Electron capture from Li²⁺ (n = 4) into Ne⁹⁺ (n = 11)

An electron in ℝ³ has H = −½Δ − 10/r_A − 3/r_B in atomic units, with A and B fixed R apart. In ξ = (r_A+r_B)/R and η = (r_B−r_A)/R, the level 12nπ of NeLi¹²⁺ has axial angular momentum m = 1, one node in ξ and 9 nodes in η, and 13oπ has one more in η (the names are those of the united atom). How close do their energies E come for 35 ≤ R ≤ 55?

Bounds are rounded outwards (lower ones down, upper ones up). Percentages and the tables' bounds on the gap come from the printed numbers.

A's n = 11 parabolic state with n₁ = 1, n₂ = 8 has E ≈ −50/121 − 3/R − 693/(20R²) − 315.8/R³, and B's n = 4 state with n₂ = 1 has E ≈ −9/32 − 10/R + 400/(3R³). To order 1/R these uncertified curves meet at 7/(511/3872) = 53.0, and with all their terms at 45.7. Their combinations have 8 + 1 = 9 or 10 nodes in η.

With E = −2p²/R², 2r_Ar_B(H−E) is the sum of X = −∂(ξ²−1)∂ + 1/(ξ²−1) + p²(ξ²−1) − 13Rξ on ξ > 1 and Y = −∂(1−η²)∂ + 1/(1−η²) + p²(1−η²) − 7Rη on |η| < 1. Both levels use X's second eigenvalue α, with Y's tenth or eleventh β. Those never coincide, so 12nπ and 13oπ can't cross. As α + β grows with p and vanishes at a level, the level is above a trial energy exactly when α + β > 0 there. On Laguerre and Legendre series, X and Y are diagonal plus a sum of squares. Dropping the squares beyond a cut gives exact floors under α and β, and zeroing the coefficients beyond it gives ceilings.
At R = 45.6912 and p = 22.8456, 12nπ has α ≤ −460.2378 and β ≤ 460.2357, so α + β ≤ −0.0021, and 13oπ has α ≥ −460.238 and β ≥ 460.240, so α + β ≥ 0.002. In Y, 521.9(1−η²) − 319.8η crests at η = −0.31 with the value 570.9, 110.7 above 12nπ's β ≈ 460.2, so the electron has to tunnel from B to A.

At 45.6912, cuts at N Laguerre and L Legendre terms give:
N | L | 12nπ | 13oπ | apart by at least | time
4 | 29 | [−0.5068, −0.4999] | [−0.5012, −0.4984] | overlap | 40 ms
4 | 32 | [−0.5012, −0.4999] | [−0.5009, −0.4999] | overlap | 50 ms
5 | 35 | [−0.500018, −0.500002] | [−0.500010, −0.499995] | overlap | 60 ms
6 | 35 | [−0.5000051, −0.5000029] | [−0.4999979, −0.4999962] | 0.000005 | 50 ms
6 | 38 | [−0.50000341, −0.50000325] | [−0.49999674, −0.49999658] | 0.00000651 | 50 ms
7 | 38 | [−0.50000329, −0.50000326] | [−0.49999661, −0.49999659] | 0.00000665 | 50 ms

From 35 to 55 the two trade places. The last column has each one's probability (uncertified) of being on B's side of the crest in Y's potential.
R | 12nπ | 13oπ | gap ≤ | on B
35 | [−0.568, −0.567] | [−0.541, −0.540] | 0.028 | >0.99, 0.02
45.685 | [−0.500031, −0.500030] | [−0.500015, −0.500014] | 1.7×10⁻⁵ | 0.95, 0.05
45.689 | [−0.5000122, −0.5000121] | [−0.5000039, −0.5000038] | 8.4×10⁻⁶ | 0.80, 0.20
45.6912 | [−0.500003272, −0.500003271] | [−0.499996601, −0.499996600] | 6.68×10⁻⁶ | 0.50, 0.50
45.693 | [−0.4999973, −0.4999972] | [−0.4999895, −0.4999894] | 7.9×10⁻⁶ | 0.23, 0.77
45.697 | [−0.499987, −0.499986] | [−0.499972, −0.499971] | 1.6×10⁻⁵ | 0.05, 0.95
55 | [−0.482, −0.481] | [−0.463, −0.462] | 0.020 | <0.01, >0.99

A table says nothing between its rows, but the product RE falls as R grows, by the virial theorem. So on a stretch [x, y] the gap is at least (y × 13oπ's floor at y − x × 12nπ's ceiling at x)/y. For instance,
on [53, 55], (53×0.484 − 55×0.463)/55 ≥ 0.00340;
on [51.4, 53], (51.4×0.487 − 53×0.47)/53 ≥ 0.00229;
on [50.2, 51.4], (50.2×0.489 − 51.4×0.476)/51.4 ≥ 0.00158;
on [45.69147, 45.69176], (45.69147×0.5000022 − 45.69176×0.4999945)/45.69176 ≥ 4.52×10⁻⁶;
on [45.69118, 45.69147], (45.69118×0.5000033 − 45.69147×0.4999956)/45.69147 ≥ 4.52×10⁻⁶;
on [45.69089, 45.69118], (45.69089×0.5000044 − 45.69118×0.4999967)/45.69118 ≥ 4.52×10⁻⁶;
on [36.4, 38.4], (36.4×0.556 − 38.4×0.524)/38.4 ≥ 0.00304;
on [35, 36.4], (35×0.567 − 36.4×0.533)/36.4 ≥ 0.0121.
85 stretches prove a gap of at least 4.00×10⁻⁶, 121 stretches (4.9 s) prove 6.10×10⁻⁶, and 196 stretches (11 s) prove 6.55×10⁻⁶. So the least gap is in [6.55×10⁻⁶, 6.68×10⁻⁶], which fixes it to 2.0%; its top end is 0.0024% of Li²⁺'s n = 4 binding energy.

The slopes of the two series differ by 7/R² − 69.3/R³ − 1347/R⁴ = 0.00232 at R = 45.7. With that, Landau–Zener theory (no bound) gives even odds of capture in one passage at the radial speed π(6.68×10⁻⁶)²/(2 ln 2 × 0.00232) = 4.4×10⁻⁸.